A Delsarte–Yudin test of 31 mutually unbiased real bases in dimension 64 as a ground state of 1/r² on ℝP⁶³

N = 1984 undirected axes in ℝ⁶⁴ act as classical particles. Two at an angle θ have the distance r = sin θ. The energy E sums 1/r² over all 1967136 pairs, and E₀ is its minimum. The candidate is 31 of the 33 mutually unbiased bases that are known to exist here.

Bounds are rounded outwards (lower ones down, upper ones up). Unlike other decimals, differences from a bound (also as percentages) use its printed value.

A vector is orthogonal to the 63 others of its basis, and has squared overlap 1/64 with the 1920 in other bases.

With t = cos²θ, a pair has f(t) = 1/(1 − t). The zonal polynomials of ℝP⁶³ are P₁ = (64t − 1)/63, P₂ = (1496t² − 132t + 1)/1365, P₃ = (22848t³ − 4760t² + 204t − 1)/18291, … Decimals are calculated from unrounded values, and then rounded.
t | partners n | f | P₁ | P₂ | P₃
0 | 63 | 1 | −1/63 | 1/1365 | −1/18291
1/64 | 1920 | 64/63 | 0 | −17/33280 | 217/3567616
So E/N = ½ Σ n f = 42283/42. The candidate's structure factors S_k = 1 + Σ n P_k are S₁ = 0, S₂ = 17/260, S₃ = 2387/2144, so it's a 1-design. Any configuration's S_k are sums of squares, and for h = Σ c_k P_k,
2E/N = 1984c₀ − h(1) + Σ n (f − h) + Σ_(k≥1) c_k S_k.
A bound needs h ≤ f and c₁, c₂, … ≥ 0.

Interpolating f at its own 0, 1/64, 1/64 gives Newton coefficients 1, 64/63, 4096/3969, and h = 2113/2079 + (1150/1071) P₁ + (33280/35343) P₂. It proves E₀/N ≥ 1006.70731, and misses the candidate by (c₂S₂)/2 ≈ 0.0308.

With S₁ = 0 the 1983 partners have the mean t = 10/661, so Jensen's inequality suggests a tangent nearby. At t = 1/66, f = 66/65 and f′ = 4356/4225, so the tangent is h = 68673/67600 + (68607/67600) P₁. The slack f − h = (4356/4225)(t − 1/66)²/(1 − t) is nonnegative on [0, 1). Hence E₀/N ≥ (1984c₀ − h(1))/2 = (1984 × 68673/67600 − 132/65)/2, and
1006.73041 ≤ E₀/N ≤ 1006.73810.

These bounds differ by 0.00769, which is 0.75% of the 1.02 saved over random positions. Of the slack, 97.1% comes from t = 0 and 2.9% from t = 1/64.